The lowest energy per electron in the attractive Hubbard model on the triangular tube

Spin-½ electrons move on an infinite one-dimensional lattice with sites A, B and C in each cell. Each cell's bonds, with the far end's cell offset in brackets, are of two types:
  α (legs): A–A(1), B–B(1), C–C(1), with t = 1
  β (rungs): A–B, A–C, B–C, with t = 1.5
Each site has four bonds.

  H = −Σ_bonds t T_ij + Σ_sites U d_i,

with T_ij = Σ_σ (c†_iσ c_jσ + h.c.), n_i = n_i↑ + n_i↓ and d_i = n_i↑ n_i↓. Here U = −1. What is the least x = x_c for which H + xN ≥ 0 at every electron number N? Then −x_c is the infimum of the energy per electron.

Bounds are rounded outwards (lower ones down, upper ones up), and Lanczos's values of Δ up. Percentages come from the printed bounds.

A lower bound on x_c. A pair of energy Δ shows that x_c ≥ −Δ/2. At wave number k the one-electron levels solve ε³ + (6 cos k)ε² − (0.75 − 6 cos 2k)ε + 6.75 − 7.5 cos k + 2 cos 3k = 0. Apply c†_A↑ c†_A↓ + c†_B↑ c†_B↓ + c†_C↑ c†_C↓, summed over the cells R with phase exp(ikR) at k = 0, to the empty lattice. Lanczos's recursion from this state has the diagonal elements −1, −27/13, ≈−1.4843, ≈−1.5189, ≈−1.4377 and squared couplings 26, 4276/169, ≈15.017, ≈19.826. Numbers marked ≈ are rounded from exact fractions, which the later steps use. Two vectors give Δ = −20/13 − √(49/169 + 26) ≤ −6.6658, and further ones −8.8363, −9.3919 and −9.6502.
A larger basis has every configuration, up to translation, that H reaches in a few steps from a pair within one site. With 159 of them, the lowest Δ is about −9.986 at k = 0, −9.852 at π/6, −9.459 at π/3, −8.835 at π/2, −8.025 at 2π/3, −7.095 at 5π/6 and −6.359 at π. At k = 0 the proved bounds are:
steps | configurations | x_c is at least
1 | 15 | 3.4235
2 | 33 | 4.5423
3 | 51 | 4.8049
4 | 69 | 4.8996
6 | 105 | 4.9658
9 | 159 | 4.9930
12 | 213 | 5.0013
One electron at k = 0 has energy at most −5.0000, so x_c ≥ 5, which is no better.

An upper bound. Spread the terms of one cell of H + xN over equivalent places in a cluster operator h, or in several (I, II, …). The whole is then a positive sum of symmetric copies of these, so if the empty state is lowest in each, it is an exact ground state. The table has the least x for which this was proved, with each type of term's total shared equally and with the shares optimized. In equal sharing, each of several clusters counts once for every symmetric copy that it has per cell. All sites are equivalent. Sites are named by position, so B1 is site B of cell 1.
row | sites | bonds | equal weights | optimized | excess over 5.0013 | seconds
(a) | A0 B0; A0 A1 | 1β; 1α | 6.256 | 5.257 | 5.1% | <0.1
(b) | A0 B0 A1 | 1α 1β | 5.613 | 5.175 | 3.5% | <0.1
(c) | A0 B0 C0 A1 | 1α 3β | 5.524 | 5.133 | 2.6% | <0.1
(d) | A0 B0 C0 A1 B1 | 2α 4β | 5.266 | 5.108 | 2.1% | 0.1
(e) | A0 A1 B1 C1 A2 | 2α 3β | 6.002 | 5.107 | 2.1% | 0.1
(f) | A0 B0 C0 A1 B1 C1 | 3α 6β | 5.091 | 5.091 | 1.8% | 0.2
(g) | A0 B0 A1 B1 C1 A2 | 3α 4β | 5.735 | 5.090 | 1.8% | 0.5
(h) | A0 B0 C0 A1 B1 C1 A2 | 4α 6β | 5.442 | 5.078 | 1.5% | 0.9
(i) | A0 B0 A1 B1 C1 A2 B2 | 4α 5β | 5.609 | 5.078 | 1.5% | 0.8

Row (a), with sites numbered from 1 as listed, has bonds β 12 in I and α 12 in II. At x = 5.26, take
  h on I = −4.5 T_12 − 1.8(d_1 + d_2)/2 + 9.467(n_1 + n_2)/2.
  h on II = −3 T_12 − 1.2(d_1 + d_2)/2 + 6.313(n_1 + n_2)/2.
With 1, 2, … electrons the lowest levels are all positive: about 0.23, 0.006, 8.80, 17.13 on I; 0.16, 0.006, 5.87, 11.43 on II. So x_c ≤ 5.26. The table's 5.257 has a separate certificate, not shown, with less rounded coefficients.

Row (b) has bonds α 13, β 12. At x = 5.18, take
  h = −3 T_13 − 4.5 T_12 − 2.023 d_1 − 0.795 d_2 − 0.182 d_3 + 8.029 n_1 + 4.61 n_2 + 2.901 n_3.
The levels are all positive: about 0.17, 0.01, 3.38, 6.57, 17.77, 28.08. So x_c ≤ 5.18. The table's 5.175 has a separate certificate.

Row (c) has bonds α 14, β 12 13 23. At x = 5.14, take
  h = −3 T_14 − 4.924(T_12 + T_13)/2 + 0.424 T_23 − 2.025 d_1 − 0.462(d_2 + d_3)/2 − 0.513 d_4 + 8.36 n_1 + 4.017(n_2 + n_3)/2 + 3.043 n_4.
The levels are all positive: about 0.10, 0.01, 1.54, 2.95, 5.61, 8.05, 18.49, 27.84. So x_c ≤ 5.14. The table's 5.133 has a separate certificate.

Row (d) has bonds α 14 25, β 12 13 23 45. At x = 5.11, take
  h = −3(T_14 + T_25)/2 − 2.286 T_12 − 1.819(T_13 + T_23)/2 − 0.395 T_45 − 2.13(d_1 + d_2)/2 − 0.308 d_3 − 0.562(d_4 + d_5)/2 + 9.718(n_1 + n_2)/2 + 1.824 n_3 + 3.788(n_4 + n_5)/2.
The levels are all positive: about 0.06, 0.003, 1.63, 3.12, 4.87, 6.49, 10.38, 14.05, 21.09, 27.66. So x_c ≤ 5.11. The table's 5.108 has a separate certificate.

Rows (h) and (i) tie for best, and equal weights reach only 5.091. Result: 5.0013 ≤ x_c ≤ 5.078. So no larger complex can lie more than 0.0767 per electron below the best of the trial states. The upper bound comes from row (h), by a separate certificate that is not shown.